A lower bound worked in full for singlet ozone (O₃), (4e, 3o)

The model geometry, chosen for the singlet, is C2v, with these bond lengths in Å: O1–O2, O2–O3 1.23. Angle: O1–O2–O3 119°. H is the Coulomb Hamiltonian of 4 electrons in the 3 natural orbitals of a ¹A₁ CASSCF/cc-pVDZ solution, with 10 inner orbitals (6 a₁, 4 b₂) kept full.

Orbitals (C2v labels; main atomic weights):
1 (b₁): π(O–O); O2 2p 73%, O1/O3 2p 26%
2 (a₂): nonbonding π; O1/O3 2p 100%
3 (b₁): π*(O–O); O1/O3 2p 72%, O2 2p 27%

With E_pq = Σ_σ a†_pσ a_qσ, and leaving out the constant energy of the nuclei and inner orbitals, H = Σ h_pq E_pq + ½ Σ (pq|rs)(E_pq E_rs − δ_qr E_ps). The integrals below, rounded to whole millihartrees (mEh), define this finite model, whose lower bounds say nothing about the continuum. Those not related to them by permutation symmetry are zero.
h₁₁ = −2195, h₂₂ = −1751, h₃₃ = −1665, h₁₃ = −73
(11|11) = 628, (22|22) = 523, (33|33) = 530, (11|22) = 421, (11|33) = 496, (22|33) = 510
(12|12) = 80, (13|13) = 115, (23|23) = 228
(11|13) = 122, (12|23) = −129, (13|22) = −65, (13|33) = −8

Enclose its lowest singlet energy E by a trial state and a certificate short enough to check.

Energy bounds are rounded outwards (lower ones down, upper ones up), and floors on eigenvalues are rounded down. Gaps come from the printed energies.

The determinant Φ with occupations |220⟩ has E₀ = 2h₁₁ + 2h₂₂ + (11|11) + (22|22) + 4(11|22) − 2(12|12) = −5217. These orthogonal functions have its spin:
E₃₂²Φ/2, with coupling to Φ (23|23) = 228, lies −2h₂₂ + 2h₃₃ − (22|22) + (33|33) − 4(11|22) + 4(11|33) + 2(12|12) − 2(13|13) = 409 above it
E₃₁²Φ/2, with coupling to Φ (13|13) = 115, lies −2h₁₁ + 2h₃₃ − (11|11) + (33|33) − 4(11|22) + 4(22|33) + 2(12|12) − 2(23|23) = 1022 above it
On Φ and these, H − E₀ has the lower triangle [0; 228, 409; 115, 80, 1022]. The coefficients 1, −0.43, −0.07 give E ≤ −5217 − 126.7321/1.1898 ≤ −5323.51. Full CI, which is numerically exact, gives E ≤ −5323.527, so the correlation energy E₀ − E is 106.527 mEh.

On 4 electrons, H is a sum over pairs of K = (h + h′)/3 + v, where h and h′ act on the pair's two electrons and v is their repulsion. A singlet has on average 3 singlet and 3 triplet pairs. Each costs at least K's lowest eigenvalue for its spin (the D condition). The normalized pair 11 has 2×(−2195)/3 + 628 = −835.3, and 12 has (−2195 − 1751)/3 + 421 ± 80. Here are K's blocks, as rounded lower triangles, each with a floor on its eigenvalues that was proved by exact elimination.
Singlet 11, 13, 22, 33: [−835.3; 138.1, −675.7; 80.0, −182.4, −644.3; 115.0, −45.7, 228.0, −580.0] ≥ −996.4
Singlet 12, 23: [−814.3; −218.3, −400.7] ≥ −908.3
Triplet 12, 23: [−974.3; −39.7, −856.7] ≥ −986.5
Triplet 13: at least −905.7
So E ≥ −3×996.4 − 3×986.5 = −5948.7, a gap of 587% of the correlation energy.

Holes give the Q condition. The full shell has the Fock elements F₁₁ = −2195 + 628 + 2×421 − 80 + 2×496 − 115 = 72, F₂₂ = −1751 + 523 + 2×421 − 80 + 2×510 − 228 = 326, F₃₃ = −1665 + 530 + 2×496 − 115 + 2×510 − 228 = 534 and F₁₃ = 40, and the energy tr(h + F) = −4679. Its 2 holes have −F for h and the same repulsion, and form one singlet pair.
Singlet 11, 13, 22, 33: [484.00; 115.97, 5.00; 80.00, −182.43, −129.00; 115.00, −67.88, 228.00, −538.00] ≥ −644.53
Singlet 12, 23: [103.00; −234.00, −122.00] ≥ −269.14
So E ≥ −4679 − 644.53 = −5323.53, which is exact but for rounding, since any state of one pair is allowed.